Raising a lower bound with batches of operators: 6 electrons in 6 orbitals of BeSi at 3.45 Å

BeSi, with its nuclei 3.45 Å apart along z. We keep 6 electrons in 6 delocalized ROHF/cc-pVTZ orbitals of the triplet, named by their main parts, and freeze the other 12. Filled in the mean field: 1 = s(Si), 2 = s(Be). Half filled: 3 = px(Si), 4 = py(Si). Empty: 5 = pz(Si) − pz(Be), 6 = pz(Si) + pz(Be).

Let a_p and b_p remove an up and a down electron from orbital p, and E_pq = a_p†a_q + b_p†b_q. Then H = Σ h_pq E_pq + ½ Σ (pq|rs) (E_pq E_rs − δ_qr E_ps) is defined by these rounded integrals, with h_pq = h_qp and (pq|rs) = (qp|rs) = (rs|pq). Any others are set to zero. That can drop small repulsion integrals, apart from their mean field, which we add to h. With that and the rounding, this H is only a model of the active space. Energies are in millihartree.
h11 = −1903, h22 = −1289, h33 = −1537, h44 = −1537, h55 = −1440, h66 = −1264, h12 = 44, h15 = 54, h16 = 62, h25 = 135, h26 = −65, h56 = −199
(11|11) = 403, (11|22) = 166, (11|33) = 359, (11|44) = 359, (11|55) = 293, (11|66) = 241, (22|22) = 333, (22|33) = 156, (22|44) = 156, (22|55) = 228, (22|66) = 287, (33|33) = 353, (33|44) = 314, (33|55) = 259, (33|66) = 216, (44|44) = 353, (44|55) = 259, (44|66) = 216, (55|55) = 275, (55|66) = 261, (66|66) = 293
(12|12) = 10, (13|13) = 76, (14|14) = 76, (15|15) = 55, (16|16) = 29, (25|25) = 39, (26|26) = 49, (34|34) = 20, (35|35) = 14, (36|36) = 8, (45|45) = 14, (46|46) = 8, (56|56) = 92
(11|12) = −29, (11|16) = −20, (11|25) = −48, (11|26) = 9, (11|56) = 102, (22|12) = 24, (22|15) = −24, (22|16) = −4, (22|25) = 24, (22|26) = 25, (22|56) = −77, (33|12) = −25, (33|16) = −16, (33|25) = −41, (33|26) = 9, (33|56) = 83, (44|12) = −25, (44|16) = −16, (44|25) = −41, (44|26) = 9, (44|56) = 83, (55|12) = −5, (55|15) = −8, (55|16) = −10, (55|25) = −17, (55|26) = 5, (55|56) = 29, (66|12) = 10, (66|15) = −21, (66|16) = −10, (66|26) = 23, (66|56) = −26
(12|15) = −15, (12|16) = −5, (12|25) = 6, (12|26) = 8, (12|56) = −23, (13|23) = −9, (13|36) = −6, (14|24) = −9, (14|46) = −6, (15|16) = 35, (15|26) = −16, (15|56) = 14, (16|56) = −4, (23|35) = −3, (24|45) = −3, (25|26) = −29, (25|56) = −39, (35|36) = 9, (45|46) = 9

E₀ is the lowest energy of this finite-basis H for 6 electrons with total spin 1. ⟨H⟩ is linear in the moments γ_pq = ⟨E_pq⟩ and Γ(pq|rs) = ⟨E_pq E_rs⟩ − δ_qr γ_ps, the spin-free one- and two-electron reduced density matrices (RDMs). As H is real, we can take the state to be real, with γ_pq = γ_qp and Γ(pq|rs) = Γ(rs|pq) = Γ(qp|sr). Minimizing ⟨H⟩ over all values of the moments that meet a chosen set of necessary conditions is a semidefinite program, and gives a lower bound (the variational 2-RDM method, or bootstrap).

Our operators are the excitations E_pq, the triplet excitations M_pq = √6 b_p†a_q, the singlet pairs S_pq = b_q a_p + b_p a_q, the triplet pairs T_pq = √6 a_q a_p, the hole pairs S† and T†, and c_p = √2 a_p and c†. The square roots only clear fractions. Averaging a state over all directions of its spin leaves γ and Γ unchanged, so we always do so, for trial states too. Then γ and Γ determine the averages of our operators' products, through ⟨a_p†a_q⟩ = γ_pq/2, ⟨a_p†b_r†b_s a_q⟩ = [2Γ(pq|rs) + Γ(ps|rq)]/6 and ⟨a_p†a_r†a_s a_q⟩ = [Γ(pq|rs) − Γ(ps|rq)]/6, and the same with a and b exchanged.

The N-representability conditions that we impose are:
- Sum rules, two for the number of electrons and one for the total spin: Σ γ_pp = 6, Σ_r Γ(pq|rr) = 5γ_pq and Σ Γ(pq|qp) = −10.
- The square O†O has ⟨O†O⟩ ≥ 0 for every real combination O of the operators in a chosen basis, so that their moment matrix ⟨A†B⟩ is positive semidefinite. It has a block for each type of operator, and the constant 1 counts as type E. Complete blocks give the P (S, T), Q (S†, T†) and G (E, M) conditions.

For a cubic operator O, the three-body terms cancel in the anticommutator {O†, O} = O†O + OO†, which we take as its square. So ⟨{O†, O}⟩ ≥ 0 is one more condition on the same moments (Erdahl). Cubic operators in the basis get blocks of their own, with entries ⟨{A†, B}⟩. The blocks Ec and Ma hold the products E_pq c_r (spin 1/2) and M_pq a_r (spin 3/2), and if complete they give the T2 condition. Sc and Ta hold S_pq c_r (spin 1/2) and T_pq a_r (spin 3/2), and give T1. Not all are independent, as S_pq c_r + S_qr c_p + S_rp c_q = 0.

This H is small enough to diagonalize, so we do that first. To make a trial state, we take the main kets of the exact lowest state, and optimize and round their amplitudes. This trial state, which we don't normalize, gives an upper bound. In its kets, pq creates the singlet pair a_p†b_q† + a_q†b_p†, pp creates a_p†b_p†, and a lone p creates a_p†.
ψ = 200|11 22 3 4⟩ − 29|11 55 3 4⟩ − 23|11 66 3 4⟩ + 22|11 56 3 4⟩ − 18|22 55 3 4⟩ − 11|22 56 3 4⟩ − 8|22 66 3 4⟩ − 7|11 35 2 4⟩ + 6|55 66 3 4⟩ + 5|11 24 3 5⟩ − 5|12 55 3 4⟩ + 5|15 26 3 4⟩ + 3|11 36 2 4⟩ − 3|22 36 1 4⟩ − 2|11 46 2 3⟩ + 2|12 66 3 4⟩ − 2|13 55 2 4⟩ + 2|14 22 3 6⟩ − |12 35 4 6⟩ − |12 46 3 5⟩ + |14 55 2 3⟩ − |25 66 3 4⟩
Its energy is U ≈ −5905.814, and its correlation energy, counted from its first ket, is 30. The orbitals hold 1.97, 1.88, 1.00, 1.00, 0.09 and 0.06 electrons. By the gap we mean U minus the lower bound, and by a gain or loss a rise or fall of the lower bound. We also use E₀ to judge our progress and decide when to stop.

We start with every linear and quadratic operator in the basis. The bound is then −5916.97.

For a large molecule, one solve for each operator is too slow, so here we add batches of up to 5. A candidate is an operator or small group that would give its block a negative eigenvalue at the minimizer, and its square is that of the lowest eigenvector. In each round we shortlist up to 80 candidates, by cheap estimates that use ψ. Choices are made before rounding, and ties or very near ties are broken arbitrarily. Gains, losses and computed bounds follow from the rounded gaps, so a very small gain or loss shows as zero. Moments, matrix entries, weights and other diagnostics are each rounded from unrounded values, so they can disagree in the last digits, or show as zero when small. Numbers are computed in floating point unless they are called proved. Proved bounds are rounded outwards, and the windows between them come from the printed numbers, as do percentages. By the minimizer we mean the optimal moments, taken near their analytic centre if they aren't unique.

If a square averages to −v at the minimizer, forcing it up to zero should raise the bound by about kv²/2, where k is its stiffness. A new operator often gains more than that, since it allows other squares too. One extra solve gives the stiffness of every square: 1/k = gᵀ(∇²Φ)⁻¹g, where g is the gradient of that average with respect to the independent moments, and Φ = −μ Σ log det is the interior-point solver's barrier, summed over the blocks and scalar inequalities, at the central path's point with μ = gap/200.

Candidates can overlap, if they push the minimizer the same way. With C_ij = g_iᵀ(∇²Φ)⁻¹g_j, the overlap of two is C_ij/√(C_ii C_jj), and a batch's joint estimate is the maximum of w·v − wᵀCw/2 over weights w ≥ 0. We fill batches in several ways: by violation per operator, by estimate per operator, by whatever adds most to the joint estimate per operator, and by estimate within each of the two most promising blocks, if that gives a full batch that is new. To offset the factors √6, we divide the violations in blocks Ma and Ta by 1.5 before comparing them. We then solve again for each batch and keep the best. The gains of single candidates and pairs are shown only for comparison, and the pairs are mostly those with the lowest and highest overlaps.

The dual solution is a certificate: it writes ⟨H⟩ as the bound plus nonnegative terms, such as weighted squares. A term's slack is its value in ψ, so the slacks add up to the gap and show where the bound, or ψ, falls short. In a tight certificate, an operator's square can therefore have a large weight only if the operator nearly annihilates ψ. A certificate's split into squares isn't unique, so squares that we quote in different places can come from different splits.

Round 1. The gap is 11.16.
Slack in each block or other part of the certificate, leaving out any that rounds to zero: E 2.9, M 1.8, S 2.1, S† 4.4.
The candidates in any of the batches:
add | lowest eigenvector of the enlarged matrix | eigenvalue −v | eigenvector's square in ψ | k | kv²/2 | gain
M22a3 | M22a3 | −0.033 | 0.018 | 12 | 0.01 | 0.00
S23c1, S35c1, S36c1 | 0.9 S35c1 + 0.5 S36c1 − 0.1 S23c1 | −0.069 | 0.024 | 360 | 0.86 | 0.57
S33c1 | S33c1 | −0.055 | 0 | 45 | 0.07 | 0.06
S34c1 | S34c1 | −0.034 | 0.0003 | 580 | 0.34 | 0.31
S44c1 | S44c1 | −0.055 | 0 | 45 | 0.07 | 0.06
T25a6 | T25a6 | −0.13 | 0.008 | 130 | 1.1 | 1.00
Some pairs of them:
one | other | overlap | gain from both
S23c1, S35c1, S36c1 | S33c1 | 0.51 | 0.58
S23c1, S35c1, S36c1 | S44c1 | −0.53 | 0.82
S33c1 | S34c1 | 0.35 | 0.36
The batches:
filled by | candidates | sum of estimates | joint estimate | gain
most violated | T25a6; S33c1; S44c1; S34c1; M22a3 | 1.59 | 1.3 | 1.37
highest estimates | T25a6; S34c1; S23c1, S35c1, S36c1 | 2.30 | 2.1 | 1.82
best joint estimate | T25a6; S23c1, S35c1, S36c1; S44c1 | 2.03 | 2.5 | 1.79
block Sc only | S34c1; S23c1, S35c1, S36c1; S33c1 | 1.27 | 1.2 | 0.91
We keep S23c1, S34c1, S35c1, S36c1 and T25a6.

Round 2. The gap is 9.34.
The candidates in any of the batches:
add | eigenvector | −v | in ψ | k | kv²/2 | gain
E11c4, E14c1, E24c1, E64c1 | 0.9 E14c1 + 0.4 E11c4 − 0.1 E24c1 − 0.06 E64c1 | −0.051 | 0.0083 | 1700 | 2.2 | 1.74
E64c4 | E64c4 | −0.017 | 0 | 87 | 0.01 | 0.00
M22a4 | M22a4 | −0.094 | 0.021 | 6.4 | 0.03 | 0.01
S22c1, S55c1 | S55c1 + 0.1 S22c1 | −0.064 | 0.015 | 20 | 0.04 | 0.07
S44c1 | S44c1 | −0.044 | 0 | 67 | 0.06 | 0.12
S44c2 | S44c2 | −0.070 | 0 | 2.7 | 0.01 | 0.00
S45c1, S46c1 | 0.8 S45c1 + 0.6 S46c1 | −0.048 | 0.0084 | 230 | 0.26 | 0.18
T12a5 | T25a6 − 0.2 T12a5 | −0.017 | 0.0079 | 860 | 0.12 | 0.19
Some pairs of them:
one | other | overlap | gain from both
E11c4, E14c1, E24c1, E64c1 | S44c1 | −0.26 | 1.89
E64c4 | S44c2 | 0.48 | 0.00
M22a4 | S45c1, S46c1 | −0.06 | 0.19
S44c1 | S45c1, S46c1 | 0.30 | 0.25
The batches:
filled by | candidates | sum of estimates | joint estimate | gain
most violated | S44c2; M22a4; S44c1; S22c1, S55c1 | 0.14 | 0.15 | 0.21
highest estimates | E11c4, E14c1, E24c1, E64c1; T12a5 | 2.32 | 2.2 | 1.81
best joint estimate | E11c4, E14c1, E24c1, E64c1; S44c1 | 2.26 | 2.7 | 1.89
block Ec only | E11c4, E14c1, E24c1, E64c1; E64c4 | 2.21 | 2.2 | 1.74
block Sc only | S45c1, S46c1; S44c1; S22c1, S55c1 | 0.36 | 0.31 | 0.32
We keep E11c4, E14c1, E24c1, E64c1 and S44c1. To see why E14c1 and E11c4 go together, note that E14c1|11 22 3 4⟩ = −0.5 E11c4|11 22 3 4⟩. So this ket of ψ is annihilated by E14c1 + 0.5 E11c4. Its square averages to 0.005 in ψ, against 2.0 for E14c1 alone. The new certificate has E11c4 in the square of E14c1 + 0.5 E11c4 − 0.13 E24c1 − 0.08 E64c1, with weight 37.

Round 3. The gap is 7.45.
Terms with most slack, taking at most one from each block: the square of S11† − 0.24 S12† − 0.23 S16† + 0.21 S44† + … with weight 65 has 0.8; the square of E13 − 0.23 E23 − 0.14 E36 − 0.07 E63 + … with weight 33 has 0.8; the square of S45 + 0.64 S46 − 0.15 S24 + … with weight 15 has 0.6.
The candidates in any of the batches:
add | eigenvector | −v | in ψ | k | kv²/2 | gain
E12c4 | 0.9 E14c1 + 0.4 E11c4 − 0.2 E12c4 − 0.1 E24c1 + … | −0.0059 | 0.013 | 2900 | 0.05 | 0.13
E14c2 | 0.9 E14c1 + 0.4 E11c4 − 0.2 E14c2 − 0.1 E24c1 + … | −0.0078 | 0.012 | 2100 | 0.06 | 0.16
E16c4 | 0.9 E14c1 + 0.4 E11c4 − 0.1 E24c1 − 0.04 E16c4 + … | −0.0034 | 0.011 | 17000 | 0.10 | 0.13
E51c4 | 0.9 E14c1 + 0.4 E11c4 − 0.2 E24c1 − 0.05 E51c4 + … | −0.0036 | 0.014 | 8800 | 0.06 | 0.10
E54c1 | 0.9 E14c1 + 0.4 E11c4 − 0.3 E24c1 + 0.1 E54c1 + … | −0.016 | 0.039 | 650 | 0.08 | 0.17
M22a3 | M22a3 | −0.045 | 0.018 | 7.0 | 0.01 | 0.01
S33c1 | S33c1 − 0.1 S44c1 | −0.028 | 0 | 110 | 0.04 | 0.11
S44c2 | 0.8 S44c1 − 0.6 S44c2 | −0.092 | 0 | 10 | 0.04 | 0.10
S44c5 | S44c1 − 0.2 S44c5 | −0.021 | 0 | 75 | 0.02 | 0.04
T12a5, T12a6, T15a6 | 0.7 T25a6 + 0.6 T15a6 + 0.4 T12a6 − 0.2 T12a5 | −0.052 | 0.0029 | 150 | 0.20 | 0.31
Some pairs of them:
one | other | overlap | gain from both
E12c4 | E14c2 | 0.62 | 0.23
E14c2 | S44c2 | 0.75 | 0.17
E51c4 | E54c1 | 0.84 | 0.17
E51c4 | S44c2 | −0.16 | 0.21
The batches:
filled by | candidates | sum of estimates | joint estimate | gain
most violated | S44c2; M22a3; S33c1; S44c5; E54c1 | 0.19 | 0.17 | 0.31
highest estimates | E16c4; E54c1; T12a5, T12a6, T15a6 | 0.38 | 0.36 | 0.55
best joint estimate | E16c4; T12a5, T12a6, T15a6; E54c1 | 0.38 | 0.36 | 0.55
block Ec only | E16c4; E54c1; E14c2; E51c4; E12c4 | 0.35 | 0.22 | 0.50
We keep E16c4, E54c1, T12a5, T12a6 and T15a6. The new certificate has E16c4 in the square of E14c1 + 0.5 E11c4 − 0.15 E24c1 − 0.04 E16c4 + …, with weight 38, and its cross terms with E16c4 supply −2.7 of the coefficient −12 of Γ(14|46) in ⟨H⟩.

With 15 operators added, the bound is −5912.71 and the gap is 6.90. We stop here, because none of the batches that we try next would close even a twentieth of the gap.

Gains from completing one block: Ec → 5.10; Ma → 1.95; Sc → 3.31; Ta → 0.00.
Completing every cubic block would leave a gap of 1.040.

The sum-of-squares certificate for the conditions that we chose, rounded to rational numbers and verified in exact arithmetic, proves E₀ ≥ −5912.72. These are some of its main squares:
weight | operator | slack
133 | E22 − 0.77 E56 + 0.67 E66 − 2.04 + … | 0.6
89 | S11† − 0.22 S12† + 0.21 S44† + 0.21 S33† + … | 0.6
31 | E26 − 0.71 E25 − 0.58 E15 + 0.26 E62 + … | 0.4
13 | M26 + 0.32 M16 − 0.25 M25 + 0.2 M56 + … | 0.2
38 | E14c1 + 0.5 E11c4 − 0.15 E24c1 − 0.06 E64c1 + … | 0.4
7.3 | S35c1 + 0.66 S36c1 − 0.13 S23c1 | 0.2
Note that E26|11 66 3 4⟩ = E62|11 22 3 4⟩. These kets have amplitudes −23 and 200 in ψ, so they cancel in E26 + 0.12 E62. Its square averages to 0.029 in ψ, against 0.054 for E26 alone.
Since M26 takes an electron from the nearly empty pz(Si) + pz(Be), it nearly annihilates ψ, and its square averages to only 0.15 there.
Since S35c1 takes an electron from the nearly empty pz(Si) − pz(Be), and its adjoint puts an electron into the nearly full s(Si), both nearly annihilate ψ, and its square averages to only 0.084 there.

With the trial state, we have proved −5912.72 ≤ E₀ ≤ −5905.81, a window of 6.91, or 23% of ψ's correlation energy. Our earlier diagonalization gave E₀ ≈ −5906.07, so the lower bound is off by 6.65 and the upper by 0.26.